Quantum Max Cut on a tree with 9 vertices, with weights

On 9 qubits, hᵢⱼ = (1 − SWAPᵢⱼ)/2 projects on a singlet. Bound the top eigenvalue λ of Σ w hᵢⱼ over the 8 edges:
w = 3 on 2–3, 7–8
w = 2 on 1–2, 2–4
w = 1 on 4–5, 5–6, 5–8, 8–9

Bounds are rounded outwards (lower ones down, upper ones up). Percentages come from the printed bounds, and the share of λ that the matching achieves is rounded down.

Any state's score bounds λ from below. A maximum cut, {1,3,4,6,8} | {2,5,7,9}, takes every edge, and scores 14/2 as a product state. Singlets on the matching 2–3, 4–5, 7–8 leave 1/4 on the other edges, and score 7 + 7/4 = 8.75.

From above, a star of d edges has Σh ≤ (d+1)/2, so the positive parts of 2⟨h⟩ − 1 form a fractional matching. Its dual, yᵢ + yⱼ ≥ w with y = 3 on {2}, 2 on {7} and 1 on {5,8} (0 elsewhere), gives λ ≤ (14 + 7)/2 = 10.5.

Squares of Hermitian operators are nonnegative, and expand by h² = h and {hᵢⱼ, hᵢₖ} = (hᵢⱼ + hᵢₖ − hⱼₖ)/2.
  (10 − 4(h₁₂ + h₂₄) − 7h₂₃)² = 100 − 42(h₁₂ + h₂₄) − 63h₂₃ − 14(h₁₃ + h₃₄) − 8h₁₄, weight 22
  (3 − 2(h₄₅ + h₅₆))² = 9 − 6(h₄₅ + h₅₆) − 2h₄₆, weight 77
  (9 − 2(h₅₈ + h₈₉) − 8h₇₈)² = 81 − 22(h₅₈ + h₈₉) − 64h₇₈ − 8(h₅₇ + h₇₉) − 2h₅₉, weight 21
The weighted sum is ≥ 0, with constant 22×100 + 77×9 + 21×81 = 4594. Dropping non-edges, each coefficient of −h should reach 462w:
  1–2: 22×42 = 924
  2–3: 22×63 = 1386
  2–4: 22×42 = 924
  4–5: 77×6 = 462
  5–6: 77×6 = 462
  5–8: 21×22 = 462
  7–8: 21×64 = 1344, short by 42
  8–9: 21×22 = 462
Since h ≤ 1, λ ≤ (4594 + 42)/462 < 10.0347.

Diagonalization certifies 9.81794 ≤ λ ≤ 9.81795. Measured from the lower end, the stars are 6.9% off and these squares 2.2%. At level k of a hierarchy, a semidefinite program finds the best sum of squares of degree-k polynomials in Paulis or swaps:
  Pauli level 1 (36 moments): λ ≤ 14.0001, 43% off
  swap level 1 (414 moments): λ ≤ 9.8358, 0.18% off
  Pauli level 2 (414 moments, 0.1 s): λ ≤ 9.8242, 0.064% off
  swap level 1 plus products of two edges (686 moments, 0.2 s): λ ≤ 9.81814, 0.0020% off

Uncertified ⟨h⟩ at swap level 1 (in brackets, the top eigenstate): 0.59 (0.59) on 1–2, 0.80 (0.81) on 2–3, 0.56 (0.55) on 2–4, 0.65 (0.63) on 4–5, 0.80 (0.81) on 5–6, 0.40 (0.39) on 5–8, 0.95 (0.95) on 7–8, 0.44 (0.44) on 8–9.

Total spin 9/2 scores 0. For each lower total spin S, the top eigenvalue, and its bound from swap level 1 with ⟨hS²⟩ = S(S+1)⟨h⟩ imposed:
  S = 7/2, irrep [8,1], dimension 9 − 1 = 8: 4.768; bound 4.768
  S = 5/2, irrep [7,2], dimension 36 − 9 = 27: 8.479; bound 8.485
  S = 3/2, irrep [6,3], dimension 84 − 36 = 48: 9.769; bound 9.791
  S = 1/2, irrep [5,4], dimension 126 − 84 = 42: 9.818; bound 9.836
Only S = 1/2 has a bound reaching λ.

By the printed squares alone, the matching achieves 8.75/10.0347 ≥ 87.1% of λ.